Testing 16 moments of four fermion modes

The c are fermion operators, and n = c†c. Does any state have these means?
  (a) ⟨n₁⟩ = 0.5, ⟨n₂⟩ = 0.5, ⟨n₃⟩ = 0.4, ⟨n₄⟩ = 0.5, ⟨n₁n₃⟩ = 0.4, ⟨n₁n₄⟩ = 0.1, ⟨n₂n₃⟩ = 0, ⟨n₂n₄⟩ = 0.4, ⟨c†₁c₂⟩ = 0.1, ⟨c†₃c₄⟩ = 0.2, ⟨n₁c†₃c₄⟩ = 0.2, ⟨n₂c†₃c₄⟩ = 0, ⟨n₃c†₁c₂⟩ = 0, ⟨n₄c†₁c₂⟩ = 0.2, ⟨c†₁c†₃c₄c₂⟩ = 0.4, ⟨c†₁c†₄c₃c₂⟩ = 0
  (b) ⟨n₁⟩ = 0.2, ⟨n₂⟩ = 0.8, ⟨n₃⟩ = 0.68, ⟨n₄⟩ = 0.32, ⟨n₁n₃⟩ = 0.04, ⟨n₁n₄⟩ = 0.16, ⟨n₂n₃⟩ = 0.64, ⟨n₂n₄⟩ = 0.16, ⟨c†₁c₂⟩ = 0.32, ⟨c†₃c₄⟩ = −0.4, ⟨n₁c†₃c₄⟩ = −0.08, ⟨n₂c†₃c₄⟩ = −0.32, ⟨n₃c†₁c₂⟩ = 0.16, ⟨n₄c†₁c₂⟩ = 0.16, ⟨c†₁c†₃c₄c₂⟩ = −0.08, ⟨c†₁c†₄c₃c₂⟩ = −0.32
  (c) ⟨n₁⟩ = 0.5, ⟨n₂⟩ = 0.5, ⟨n₃⟩ = 0.5, ⟨n₄⟩ = 0.5, ⟨n₁n₃⟩ = 0.45, ⟨n₁n₄⟩ = 0.05, ⟨n₂n₃⟩ = 0.05, ⟨n₂n₄⟩ = 0.45, ⟨c†₁c₂⟩ = 0.2, ⟨c†₃c₄⟩ = 0.3, ⟨n₁c†₃c₄⟩ = 0.15, ⟨n₂c†₃c₄⟩ = 0.15, ⟨n₃c†₁c₂⟩ = 0.15, ⟨n₄c†₁c₂⟩ = 0.15, ⟨c†₁c†₃c₄c₂⟩ = 0.45, ⟨c†₁c†₄c₃c₂⟩ = 0.05
  (d) ⟨n₁⟩ = 0.16, ⟨n₂⟩ = 0.7, ⟨n₃⟩ = 0.36, ⟨n₄⟩ = 0.68, ⟨n₁n₃⟩ = 0.16, ⟨n₁n₄⟩ = 0, ⟨n₂n₃⟩ = 0.36, ⟨n₂n₄⟩ = 0.54, ⟨c†₁c₂⟩ = 0.16, ⟨c†₃c₄⟩ = −0.22, ⟨n₁c†₃c₄⟩ = −0.1, ⟨n₂c†₃c₄⟩ = −0.12, ⟨n₃c†₁c₂⟩ = 0.16, ⟨n₄c†₁c₂⟩ = 0, ⟨c†₁c†₃c₄c₂⟩ = −0.32, ⟨c†₁c†₄c₃c₂⟩ = 0

(a) For A = x₁·c†₁c†₃ + x₂·c†₁c†₄ + x₃·c†₂c†₃ + x₄·c†₂c†₄ with real x, every state has ⟨A†A⟩ = xᵀMx ≥ 0 (the Q condition). Here Mᵢⱼ is the real part of ⟨Oᵢ†Oⱼ⟩, for the operators O in A. The given means are real, so the adjoint of each operator has the same mean:
  M₁₁ = 1 − ⟨n₁⟩ − ⟨n₃⟩ + ⟨n₁n₃⟩; M₁₂ = −⟨c†₃c₄⟩ + ⟨n₁c†₃c₄⟩; M₁₃ = −⟨c†₁c₂⟩ + ⟨n₃c†₁c₂⟩; M₁₄ = ⟨c†₁c†₃c₄c₂⟩
  M₂₂ = 1 − ⟨n₁⟩ − ⟨n₄⟩ + ⟨n₁n₄⟩; M₂₃ = ⟨c†₁c†₄c₃c₂⟩; M₂₄ = −⟨c†₁c₂⟩ + ⟨n₄c†₁c₂⟩
  M₃₃ = 1 − ⟨n₂⟩ − ⟨n₃⟩ + ⟨n₂n₃⟩; M₃₄ = −⟨c†₃c₄⟩ + ⟨n₂c†₃c₄⟩
  M₄₄ = 1 − ⟨n₂⟩ − ⟨n₄⟩ + ⟨n₂n₄⟩
With the given numbers, M = [[0.5, 0, −0.1, 0.4], [0, 0.1, 0, 0.1], [−0.1, 0, 0.1, −0.2], [0.4, 0.1, −0.2, 0.4]]. No principal 2 × 2 minor is negative. Completing squares,
  10xᵀMx = (x₂ + x₄)² + (−x₁ + x₃ − 2x₄)² + (2x₁ + x₄)² − 2x₄².

The squared forms are independent, so a negative coefficient makes xᵀMx negative for some x, and no state has these means. For example, A = c†₁c†₃ + c†₁c†₄ − c†₂c†₃ − c†₂c†₄ demands 4 − 2⟨n₁⟩ − 2⟨n₂⟩ − 2⟨n₃⟩ − 2⟨n₄⟩ + 4⟨c†₁c₂⟩ − 4⟨c†₃c₄⟩ + ⟨n₁n₃⟩ + ⟨n₁n₄⟩ + ⟨n₂n₃⟩ + ⟨n₂n₄⟩ + 2⟨n₁c†₃c₄⟩ + 2⟨n₂c†₃c₄⟩ − 2⟨n₃c†₁c₂⟩ − 2⟨n₄c†₁c₂⟩ − 2⟨c†₁c†₃c₄c₂⟩ − 2⟨c†₁c†₄c₃c₂⟩ ≥ 0, but 4 − 2·0.5 − 2·0.5 − 2·0.4 − 2·0.5 + 4·0.1 − 4·0.2 + 0.4 + 0.1 + 0.4 + 2·0.2 − 2·0.2 − 2·0.4 = −0.1.

(b) With the given numbers, M = [[0.16, 0.32, −0.16, −0.08], [0.32, 0.64, −0.32, −0.16], [−0.16, −0.32, 0.16, 0.08], [−0.08, −0.16, 0.08, 0.04]]. Completing squares,
  25xᵀMx = (−2x₁ − 4x₂ + 2x₃ + x₄)².

No square has a negative coefficient, which proves nothing by itself. But the means are those of |1010⟩ − 2|1001⟩ + 4|0110⟩ − 2|0101⟩ (created in the order of the modes), of squared norm 25.

(c) With the given numbers, M = [[0.45, −0.15, −0.05, 0.45], [−0.15, 0.05, 0.05, −0.05], [−0.05, 0.05, 0.05, −0.15], [0.45, −0.05, −0.15, 0.45]]. Completing squares,
  20xᵀMx = (−3x₁ + x₂ + x₃ − x₄)² + (1/2)(3x₁ − x₃ + 4x₄)² − (1/2)(−7x₁ + x₃)² + 20x₁².

No state has these means: A = c†₁c†₃ + c†₁c†₄ − c†₂c†₃ − c†₂c†₄ demands 4 − 2⟨n₁⟩ − 2⟨n₂⟩ − 2⟨n₃⟩ − 2⟨n₄⟩ + 4⟨c†₁c₂⟩ − 4⟨c†₃c₄⟩ + ⟨n₁n₃⟩ + ⟨n₁n₄⟩ + ⟨n₂n₃⟩ + ⟨n₂n₄⟩ + 2⟨n₁c†₃c₄⟩ + 2⟨n₂c†₃c₄⟩ − 2⟨n₃c†₁c₂⟩ − 2⟨n₄c†₁c₂⟩ − 2⟨c†₁c†₃c₄c₂⟩ − 2⟨c†₁c†₄c₃c₂⟩ ≥ 0, but 4 − 2·0.5 − 2·0.5 − 2·0.5 − 2·0.5 + 4·0.2 − 4·0.3 + 0.45 + 0.05 + 0.05 + 0.45 + 2·0.15 + 2·0.15 − 2·0.15 − 2·0.15 − 2·0.45 − 2·0.05 = −0.4.

(d) With the given numbers, M = [[0.64, 0.12, 0, −0.32], [0.12, 0.16, 0, −0.16], [0, 0, 0.3, 0.1], [−0.32, −0.16, 0.1, 0.16]]. Completing squares,
  50xᵀMx = (5/3)(3x₃ + x₄)² + (1/2)(3x₁ + 4x₂ − 4x₄)² + (5/22)(11x₁ − 4x₄)² − (175/33)x₄².

No state has these means: A = c†₁c†₃ + c†₁c†₄ + 2c†₂c†₄ demands 6 − 2⟨n₁⟩ − 4⟨n₂⟩ − ⟨n₃⟩ − 5⟨n₄⟩ − 4⟨c†₁c₂⟩ − 2⟨c†₃c₄⟩ + ⟨n₁n₃⟩ + ⟨n₁n₄⟩ + 4⟨n₂n₄⟩ + 2⟨n₁c†₃c₄⟩ + 4⟨n₄c†₁c₂⟩ + 4⟨c†₁c†₃c₄c₂⟩ ≥ 0, but 6 − 2·0.16 − 4·0.7 − 0.36 − 5·0.68 − 4·0.16 − 2·(−0.22) + 0.16 + 4·0.54 + 2·(−0.1) + 4·(−0.32) = −0.24.